The spectral gap from a supersymmetric partner

(a) On the line let W = 2x³ + 3x²/2 − x/4 and H₋ = −d²/dx² + W² − W′. Bound the gap Δ above its ground state.
(b) As in (a), with W = 2x³ + 2x² − x/4.

Bounds are rounded outwards (lower ones down, upper ones up). Percentages come from the rounded numbers as printed.

(a) With Q = d/dx + W, H₋ = Q†Q annihilates the normalizable exp(−∫W). QQ† has the same spectrum without that zero, so Δ is the lowest level of H = QQ† = −d²/dx² + V, with V = W² + W′. Here V = 4x⁶ + 6x⁵ + 5x⁴/4 − 3x³/4 + 97x²/16 + 3x − 1/4.

The Bakry–Émery bound Δ ≥ inf 2W′ says nothing, as 2W′ = 12x² + 6x − 1/2 gets down to about −1.3.

For real w(x), integrating ‖ψ′ + wψ‖² by parts gives H = A†A + U, with A = d/dx + w and U = V + w′ − w². As A†A ≥ 0, Δ ≥ inf U, and a number lies under U if the difference can be written with no negative term.

With w = ax, U = 4x⁶ + 6x⁵ + 5x⁴/4 − 3x³/4 + (97/16 − a²)x² + 3x + a − 1/4, and inf U is largest near a = 1.80. For w = 2x,
  w′ = 2 and w² = 4x²
  U = 4x⁶ + 6x⁵ + 5x⁴/4 − 3x³/4 + 33x²/16 + 3x + 7/4
  U − 5/8 = 2(x + 3/4)² + 4x²(x² + 3x/4 − 1/8)² ≥ 0
so Δ ≥ 5/8 = 0.625.

With w = bx + a, U = 4x⁶ + 6x⁵ + 5x⁴/4 − 3x³/4 + (97/16 − b²)x² + (3 − 2ab)x − a² + b − 1/4, and inf U is largest near a = 0.612 and b = 2.45. For w = 73x/30 + 3/5,
  w′ = 73/30 and w² = 5329x²/900 + 73x/25 + 9/25
  U = 4x⁶ + 6x⁵ + 5x⁴/4 − 3x³/4 + 509x²/3600 + 2x/25 + 547/300
  U − 9/5 = (12/175)(x + 7/12)² + 4x²(x² + 3x/4 − 1/8)² + 13x²/1260 ≥ 0
so Δ ≥ 9/5 = 1.8.

No orthogonality is needed for an upper bound on the partner. Take ψ = φ = e^(−3(x + 1/4)²/2), so that ψ′/φ = −3x − 3/4. Averaging over the normalized φ², x is Gaussian with mean −1/4 and variance 1/6, so ⟨x⟩ = −1/4, ⟨x²⟩ = 11/48, ⟨x³⟩ = −9/64, ⟨x⁴⟩ = 115/768, ⟨x⁵⟩ = −403/3072 and ⟨x⁶⟩ = 5809/36864. Then
  kinetic = ⟨9x² + 9x/2 + 9/16⟩ = 33/16 − 9/8 + 9/16 = 3/2
  potential = ⟨4x⁶ + 6x⁵ + 5x⁴/4 − 3x³/4 + 97x²/16 + 3x − 1/4⟩ = 5809/9216 − 403/512 + 575/3072 + 27/256 + 1067/768 − 3/4 − 1/4 = 605/1152
and Δ ≤ 3/2 + 605/1152 = 2333/1152 < 2.026.

So 1.800 ≤ Δ ≤ 2.026, a gap of 11% of Δ itself. Numerically (uncertified) Δ ≈ 1.9980. On the same scale the lower bounds 0.625 and 1.800 miss it by 69% and 9.9%, and the upper by 1.4%.

(b) Here V = 4x⁶ + 8x⁵ + 3x⁴ − x³ + 97x²/16 + 4x − 1/4.

The Bakry–Émery bound Δ ≥ inf 2W′ says nothing, as 2W′ = 12x² + 8x − 1/2 gets down to about −1.8.

With w = ax, U = 4x⁶ + 8x⁵ + 3x⁴ − x³ + (97/16 − a²)x² + 4x + a − 1/4, and inf U is largest near a = 1.68. For w = 3x/2,
  w′ = 3/2 and w² = 9x²/4
  U = 4x⁶ + 8x⁵ + 3x⁴ − x³ + 61x²/16 + 4x + 5/4
  U − 1/4 = 4x⁶ + 8x⁵ + 3x⁴ − x³ + 61x²/16 + 4x + 1 = (x + 1/2)²[(x + 1)²[4(x − 1/2)² + 1] + 2] + 5x²/16 ≥ 0
so Δ ≥ 1/4 = 0.25.

With w = bx + a, U = 4x⁶ + 8x⁵ + 3x⁴ − x³ + (97/16 − b²)x² + (4 − 2ab)x − a² + b − 1/4, and inf U is largest near a = 0.812 and b = 2.44. For w = 22x/9 + 13/16,
  w′ = 22/9 and w² = 484x²/81 + 143x/36 + 169/256
  U = 4x⁶ + 8x⁵ + 3x⁴ − x³ + 113x²/1296 + x/36 + 3535/2304
  U − 61/40 = (20/963)(x + 107/160)² + 4x²(x² + x − 1/8)² + 34x²/8667 ≥ 0
so Δ ≥ 61/40 = 1.525.

Take ψ = φ = e^(−3(x + 1/3)²/2), so that ψ′/φ = −3x − 1. Averaging over the normalized φ², x is Gaussian with mean −1/3 and variance 1/6, so ⟨x⟩ = −1/3, ⟨x²⟩ = 5/18, ⟨x³⟩ = −11/54, ⟨x⁴⟩ = 67/324, ⟨x⁵⟩ = −199/972 and ⟨x⁶⟩ = 1403/5832. Then
  kinetic = ⟨9x² + 6x + 1⟩ = 5/2 − 2 + 1 = 3/2
  potential = ⟨4x⁶ + 8x⁵ + 3x⁴ − x³ + 97x²/16 + 4x − 1/4⟩ = 1403/1458 − 398/243 + 67/108 + 11/54 + 485/288 − 4/3 − 1/4 = 5813/23328
and Δ ≤ 3/2 + 5813/23328 = 40805/23328 < 1.750.

So 1.525 ≤ Δ ≤ 1.750, a gap of 13% of Δ itself. Numerically (uncertified) Δ ≈ 1.7215. On the same scale the lower bounds 0.250 and 1.525 miss it by 85% and 11%, and the upper by 1.7%.